A random-field ferromagnet on the Shastry–Sutherland lattice, repeating every 24 sites

The infinite Shastry–Sutherland lattice has sites (1,−2), (−2,−1), (2,1), (−1,2), repeated with periods (6,0) and (0,6), with metric R² = x² + y². Spins σ = ±1 have H = −Σ J σσ′ − Σ η σ, with bonds on the pairs at R² = 8 and those at 10. The couplings have periods (18,0) and (0,12). A cell's sites are a (1,−2), b (7,−2), c (13,−2), d (−2,−1), e (4,−1), f (10,−1), g (2,1), h (8,1), i (14,1), j (−1,2), k (5,2), l (11,2), m (1,4), n (7,4), o (13,4), p (−2,5), q (4,5), r (10,5), s (2,7), t (8,7), u (14,7), v (−1,8), w (5,8), x (11,8). Two letters name a bond, which may cross into the next cell. Unless listed, J = 1 and η = 0.

Sample 1: η = −1 on c, f, l, o; η = 2 on s, u; η = −3 on b, v; η = 3 on g; η = 4 on m, r; η = −5 on e; η = 5 on a, i, p, t, w.
Sample 2: η = 1 on s, v, w; η = −2 on d, p; η = 2 on h, n; η = −3 on x; η = −4 on a, e, t, u; η = −5 on f, j, k, o; η = 5 on i, m, q.
Sample 3: η = −1 on h, m; η = 1 on k; η = 3 on l; η = −4 on i; η = 4 on b, q; η = −5 on x; η = 5 on t.
Sample 4: η = −1 on b, f, j; η = −2 on m; η = 2 on e, h; η = −3 on l; η = 3 on s; η = −4 on p, u; η = 4 on i; η = −5 on x; η = 5 on k, n, q.

Bound each sample's ground-state energy per cell, E₀, over all configurations of the infinite lattice.

Per cell, E = −S + 2W, where S is the sum of the strengths |J| and |η|, and W is that sum over the broken (positive) terms. A path of bonds between opposite fields, written [a…b], must break a bond or an end's field. If such paths are weighted so that those through each term add to at most its strength, their total weight is at most W. Those tried here repeat no letter and have at most 6 terms.

Sample 1 has S = 115. Its shortest candidates have 3 terms ([ae], [av], [bt], [bw], [ci], [cu], [eg], [ew], [il], [io], [lr], [op], [or], [ou], [pv], [sv], [uv]), and the best weights give W ≥ 11. Breaking ae, bt, bw, eg, ew, c, l, o, v in every cell (a single letter is a field) would pay for these, but gives [ekg] no break. Allowing up to 4, 5 terms (69, 291 candidates) gives 13, 15.
The certificate puts weight 1 on [av], [ae], [bw], [ci], [eg], [ew], [lr], [or], [pv], [sv], [ekg], [ebt], [fcu], [bhnr], [bfxu]. So E₀ ≥ −115 + 2·15 = −85.
Setting σ = +1 on the whole cell breaks b, c, e, f, l, o, v, so W = 15 and E₀ = −85. The shortest paths proved 73% of W.

Sample 2 has S = 125. Its shortest candidates have 3 terms ([as], [av], [di], [dv], [ew], [fh], [hk], [ij], [io], [jm], [kn], [kq], [mp], [nt], [pv], [tw], [uv]), and the best weights give W ≥ 13. Breaking as, di, fh, hk, ij, io, jm, kn, kq, mp, nt, v, w in every cell would pay for these, but gives [avs] no break. Allowing up to 4, 5 terms (95, 386 candidates) gives 19, 20.
The certificate puts weight 1 on [as], [di], [dv], [fh], [hk], [io], [ij], [jm], [kn], [kq], [mp], [egm], [fbw], [fci], [ilo], [nrx], [qwt], [qnt], [ewsq], [msvu]. So E₀ ≥ −125 + 2·20 = −85.
Setting σ = +1 only on m, q, s breaks as, gm, jm, kq, mp, nq, qw, sv, sw, h, i, n, v, w, so W = 20 and E₀ = −85. The shortest paths proved 65% of W.

Sample 3 has S = 88. Its shortest candidates have 3 terms ([bh], [hk], [hl], [il], [mq], [tx]), and the best weights give W ≥ 4. Breaking il, mq, tx, h in every cell would pay for these, but gives [bfx] no break. Allowing up to 4, 5, 6 terms (22, 81, 307 candidates) gives 7, 10, 11.
The certificate puts weight 1 on [bh], [il], [mq], [tx], [bfx], [iol], [trx], [ijgk], [lfcx], [beadi], [qsvux]. So E₀ ≥ −88 + 2·11 = −66.
Setting σ = +1 on the whole cell breaks h, i, m, x, so W = 11 and E₀ = −66. The shortest paths proved 36% of W.

Sample 4 has S = 107. Its shortest candidates have 3 terms ([be], [bh], [fh], [hl], [ij], [il], [mq], [ms]), and the best weights give W ≥ 7. Breaking fh, hl, ij, il, mq, ms, b in every cell would pay for these, but gives [egm] no break. Allowing up to 4, 5 terms (52, 240 candidates) gives 15, 18.
The certificate puts weight 1 on [hl], [il], [mq], [bek], [egm], [hfx], [iop], [icx], [nrx], [pms], [svu], [eadj], [fbhn], [idcu], [kgjp], [lrtn], [pvas], [qwtx]. So E₀ ≥ −107 + 2·18 = −71.
Setting σ = +1 only on b, e, h, k, n, q, s, t, w breaks ae, as, bf, eg, fh, gk, hl, mq, ms, nr, rt, sv, tx, b, i, so W = 18 and E₀ = −71. The shortest paths proved 39% of W.

All this took 2 s.